Ground state of 20 particles with the inverse-cube repulsion 1/r³ in a hard-walled disc

20 identical classical particles are confined to the disc ρ ≤ 1 in 2 dimensions. Each of the 190 pairs adds v = 1/r³, with r the straight-line distance. Enclose the lowest energy E₀ over all configurations.

Bounds are rounded outwards (lower ones down, upper ones up). Gaps come from the printed bounds, and shares of the gap are rounded so that they add up.

The tangent in r² at r = 1.45 gives v ≥ 0.82004 − 0.23402r² (rounded outwards). All points lie in a ball of squared radius 1, so Σ_pairs r² ≤ 400, and E₀ ≥ 62. A regular 20-gon at ρ = 1 has the distances 0.313, 0.618, 0.908, 1.176, 1.414, 1.618, 1.782, 1.902, 1.975, 2. Unrounded, they give v = 32.65, 4.236, 1.336, 0.6155, 0.3536, 0.2361, 0.1767, 0.1453, 0.1297, 0.1250, so E₀ ≤ 799.

The best of 600 numerical descents (one mirror line), with its particles grouped by ρ, and with distances and energies from the unrounded positions:
particles | ρ | azimuths φ (°) | nearest r | Σv within
1 | 0.004 | 180 | 0.529 | 0
6 | 0.53 | 31 91 150 210 269 329 | 0.48 to 0.49 | 50.51
13 | 1 | 0 27 55 82 111 138 166 194 222 249 278 305 333 | 0.473 | 147.05
Pairs between rows add 40.24 (1 with 2), 13.00 (1 with 3), 161.44 (2 with 3). The total, verified and rounded up, gives E₀ ≤ 412.3.

Let K(x, x′) = Σ_m K_m(ρ, ρ′) cos m(φ − φ′). If each K_m is a positive semidefinite form in a few functions of ρ, then Σ_ij K, with i = j included, is a sum of squares. Subtracting it and sharing the one-body terms among the pairs gives E₀ ≥ 190 min [v − 2K(x, x′) + W(x) + W(x′)] with W = −K(x, x)/19. With functions adapted to the trial configuration above, a semidefinite program picks K at sampled positions, and the minimum is then bounded rigorously on small cells that cover all positions. Its dual, the relaxed optimum, is a pair distribution that no configuration need have. The table gives its (uncertified) particle count and mean ρ in zones cut midway between the rows above. Gaps are relative to 20a|v′(a)| = 567, with a = 0.473 the median nearest distance.
functions for m = 0, 1, … | relaxed optimum | lower bound | gap | seconds
3 2 1 1 1 | 1.24 at 0.23, 1.16 at 0.54, 17.6 at 1 | 228 | 33% | 5.7
4 3 2 2 1 1 1 | 0.09 at 0.18, 3.83 at 0.42, 16.08 at 1 | 324.4 | 16% | 5.7
6 4 3 3 3 2 2 1 1 1 1 | 0.62 at 0.07, 5.33 at 0.5, 14.05 at 1 | 404.1 | 1.4% | 8.0
7 6 5 5 4 4 4 3 3 2 2 2 1 1 1 | 1 at ≈0, 5.55 at 0.52, 13.45 at 1 | 410.1 | 0.39% | 18
10 8 8 7 7 6 6 5 5 4 4 4 3 3 2 2 2 1 1 1 1 1 | 1 at ≈0, 5.55 at 0.52, 13.45 at 1 | 410.4 | 0.34% | 20

A harmonic costs nothing on a thin ring where its own sum vanishes. On the trial's largest row, the unrounded angles give Σ_ij cos m(φ − φ′) = 0.003, 6×10⁻⁶, 5×10⁻⁹, 6×10⁻⁹, 7×10⁻⁷, 0.04, 0.05, 0.0002, 4×10⁻⁷, 1×10⁻⁸, 3×10⁻⁶, 0.38, 167.76, 0.53 for m = 1 to 14. Of the best kernel's gap of 1.9 (with shares from unrounded values), 34% is the trial's Σ_ij K, led by m = 0 (23%) and m = 6 (6%). Passing from sampled positions to whole cells loses 24%, and the rest is pairs above the minimum.

The number n of particles with ρ < 0.78125 is 7 in the trial and 6.55 in the best kernel's relaxed optimum. Once n is fixed, pairs with two, one or no particles there can have separate minima. For n = 7 a new kernel gives 21 × 2.5125 + 91 × 2.2581 + 78 × 1.9676 ≥ 411.7. One more kernel is made for n = 0 to 6 together and one for n = 8 to 20 together (43 s in all), and each n takes the best bound from any kernel, the earlier ones included:
n | E, at least
0 | 410.8
1 to 4 | 417.3
5 | 417.7
6 | 411.3
7 | 411.7
8 | 425.8
9 | 442.5
10 to 20 | 457.9
Bounds above 412.3 rule out all but n = 0, 6 and 7 for a ground state. In all, 410.8 ≤ E₀ ≤ 412.3, a gap of 0.26% against the tangent's 62%.